Ground-state bootstrap of a Kerr oscillator with one- and four-photon driving

A bosonic mode a has, with no cut-off on the number of quanta,
  H = 0.25a†³a³ − a†²a² − 2a†a − 0.25(a† + a) − 0.1(a†⁴ + a⁴) − 0.1(a†³a + a†a³).
Bound its lowest eigenvalue E₀ on both sides.

Bounds, including derived ones, are rounded outwards (lower ones down, upper ones up). Widths and growth factors come from the printed numbers.

Means are taken in a ground state, averaged over complex conjugation, so they are real. The equation of motion is
  [a, H] = 0.75a†²a³ − 0.4a†³ − 0.3a†²a − 2a†a² − 0.1a³ − 2a − 0.25
For y(m, n) = ⟨a†ᵐaⁿ⟩, stationarity is the recursion
  0.75(m − n) y(m + 2, n + 2) + 0.4n y(m + 3, n − 1) − 0.1(m − 3n) y(m + 2, n) + 0.25(m − n)(3m + 3n − 11) y(m + 1, n + 1) − 0.1(3m − n) y(m, n + 2) − 0.4m y(m − 1, n + 3) + 0.6n(n − 1) y(m + 2, n − 2) + 0.3n(n − 1) y(m + 1, n − 1) + 0.25(m − n)(m² + mn + n² − 7m − 7n − 2) y(m, n) − 0.3m(m − 1) y(m − 1, n + 1) − 0.6m(m − 1) y(m − 2, n + 2) + 0.25n y(m, n − 1) − 0.25m y(m − 1, n) + 0.4n(n − 2)(n − 1) y(m + 1, n − 3) + 0.1n(n − 2)(n − 1) y(m, n − 2) − 0.1m(m − 2)(m − 1) y(m − 2, n) − 0.4m(m − 2)(m − 1) y(m − 3, n + 1) + 0.1n(n − 3)(n − 2)(n − 1) y(m, n − 4) − 0.1m(m − 3)(m − 2)(m − 1) y(m − 4, n) = 0
Some of its first cases, as ⟨[O, H]⟩ = 0, are
  O = a: 0.75⟨a†²a³⟩ − 0.5⟨a³⟩ − 2.3⟨a†a²⟩ − 2⟨a⟩ − 0.25 = 0
  O = a²: 1.5⟨a†²a⁴⟩ − 0.2⟨a⁴⟩ − 3.3⟨a†a³⟩ − 0.6⟨a†²a²⟩ − 7.2⟨a²⟩ − 0.6⟨a†a⟩ − 0.5⟨a⟩ = 0
  O = a†a²: 0.75⟨a†³a⁴⟩ + 0.4⟨a⁵⟩ − 0.7⟨a†a⁴⟩ − ⟨a†²a³⟩ − 1.2⟨a³⟩ − 4.6⟨a†a²⟩ + 0.25⟨a²⟩ − 0.5⟨a†a⟩ = 0
  O = a³: 2.25⟨a†²a⁵⟩ − 0.3⟨a⁵⟩ − 1.5⟨a†a⁴⟩ − 2.1⟨a†²a³⟩ − 10.5⟨a³⟩ − 5.4⟨a†a²⟩ − 0.75⟨a²⟩ − 3⟨a⟩ = 0
No operator lowers the ground energy, so ⟨O†[H, O]⟩ ≥ 0:
  O = a: −0.75⟨a†³a³⟩ + 0.4⟨a⁴⟩ + 0.4⟨a†a³⟩ + 2⟨a†²a²⟩ + 2⟨a†a⟩ + 0.25⟨a⟩ ≥ 0
  O = a†: 0.75⟨a†³a³⟩ − 0.4⟨a⁴⟩ − 0.4⟨a†a³⟩ + 0.25⟨a†²a²⟩ − 0.6⟨a²⟩ − 6⟨a†a⟩ − 0.25⟨a⟩ − 2 ≥ 0
  O = a†a: 1.6⟨a⁴⟩ + 0.4⟨a†a³⟩ + 0.25⟨a⟩ ≥ 0
  O = a²: −1.5⟨a†⁴a⁴⟩ + 0.8⟨a†a⁵⟩ + 0.8⟨a†²a⁴⟩ + 2.5⟨a†³a³⟩ + 1.2⟨a⁴⟩ + 0.6⟨a†a³⟩ + 6⟨a†²a²⟩ + 0.5⟨a†a²⟩ ≥ 0
  O = a†²: 1.5⟨a†⁴a⁴⟩ − 0.8⟨a†a⁵⟩ − 0.8⟨a†²a⁴⟩ + 9.5⟨a†³a³⟩ − 2.8⟨a⁴⟩ − 4.6⟨a†a³⟩ − 3⟨a†²a²⟩ − 0.5⟨a†a²⟩ − 4.8⟨a²⟩ − 39⟨a†a⟩ − ⟨a⟩ − 12 ≥ 0

For a short certificate, H equals −19.7 + v†Gv, where the positive pivots of G's Gaussian elimination show that it is a sum of squares:
  v = (a³, a†a², a†²a, a†a, a, a†, 1), G = [0.02562, 0.054, 0, 0, −0.242, −0.1, 0; 0.054, 0.1728, −0.054, 0.0982, −0.73311, 0.0473, −0.6122; 0, −0.054, 0.05158, −0.0982, 0.2027, −0.2463, 0.6063; 0, 0.0982, −0.0982, 0.5797, −0.2719, 0.376, −3.223; −0.242, −0.73311, 0.2027, −0.2719, 3.15634, −0.0473, 1.782; −0.1, 0.0473, −0.2463, 0.376, −0.0473, 1.592, −2.408; 0, −0.6122, 0.6063, −3.223, 1.782, −2.408, 18.108], pivots ≈ 0.026, 0.059, 0.0021, 0.38, 0.0032, 0.0032, 0.064
So E₀ ≥ −19.7.

By themselves, squares O†O with O above degree 3 add nothing, since their leading terms can't cancel. They count in the rows that impose both ⟨O†O⟩ ≥ 0 and ⟨O†[H, O]⟩ ≥ 0. The table has the least and greatest ⟨H⟩ that the constraints allow, for all O up to a degree, from exactly checked semidefinite duals. The width between them is relative to 2.92, the best upper bound's gain over the best coherent state, whose energy is about −15.658.

constraints | free moments | lower | upper | width | seconds
squares only | 15 | −18.95 | none | — | 0.02
both, degree 3 | 19 | −18.89 | −3.93 | 5.1 | 0.06
both, degree 4 | 24 | −18.592 | −5.51 | 4.5 | 0.1
both, degree 5 | 29 | −18.57900 | −16.10 | 0.85 | 0.2
both, degree 6 | 34 | −18.57855872 | −16.46 | 0.73 | 0.5
both, degree 7 | 39 | −18.57855872 | −18.41 | 0.058 | 0.9
both, degree 8 | 44 | −18.57855872 | −18.57855861 | 3.8×10⁻⁸ | 2

A trial state with 70 oscillator states gives E₀ ≤ −18.57855871. With constraints left out at degree 7, and a looser tolerance that alone can cost up to 3×10⁻⁸, each bound's distance from the opposite end of the best interval, [−18.57855872, −18.57855871], grows by the factor in brackets:

restriction | lower | upper
O above degree 3 only annihilates | −18.602 (×2.3×10⁶) | −6.58 (×71)
O above degree 3 has at most one creation operator | −18.590 (×1.1×10⁶) | −10.59 (×47)
⟨O†[H, O]⟩ ≥ 0 only to degree 6, stationarity kept | −18.57855873 (×2.0) | −16.68 (×11)
⟨O†O⟩ only to degree 6 | −18.57855873 (×2.0) | −16.68 (×11)

With ⟨H⟩ at most the trial state's energy, the constraints bound other means, beside uncertified values.

mean of | certified at degree 7 | an optimum with squares only
a†a | [5.08765, 5.08766] | 5.14
a†²a² | [22.30849, 22.30850] | 22.54
a† + a | [4.22379, 4.22380] | 3.55
a†² + a² | [7.86172, 7.86173] | 6.85

The best coherent state, rounded to a = 2.1, gives E₀ ≤ −15.655. On the Fock states |3⟩, |4⟩, |5⟩, |6⟩, |7⟩,
  H = [−10.5, −0.5, −0.6√5, 0, −0.2√210; −0.5, −14, −0.25√5, −0.4√30, 0; −0.6√5, −0.25√5, −15, −0.25√6, −0.5√42; 0, −0.4√30, −0.25√6, −12, −0.25√7; −0.2√210, 0, −0.5√42, −0.25√7, −3.5],
and the vector (0.39, 0.51, 1, 0.38, 0.34) gives E₀ ≤ −17.1. The ratio ⟨a†²a²⟩/⟨a†a⟩² is in [0.8618, 0.8619], so the number distribution is narrower than Poisson's.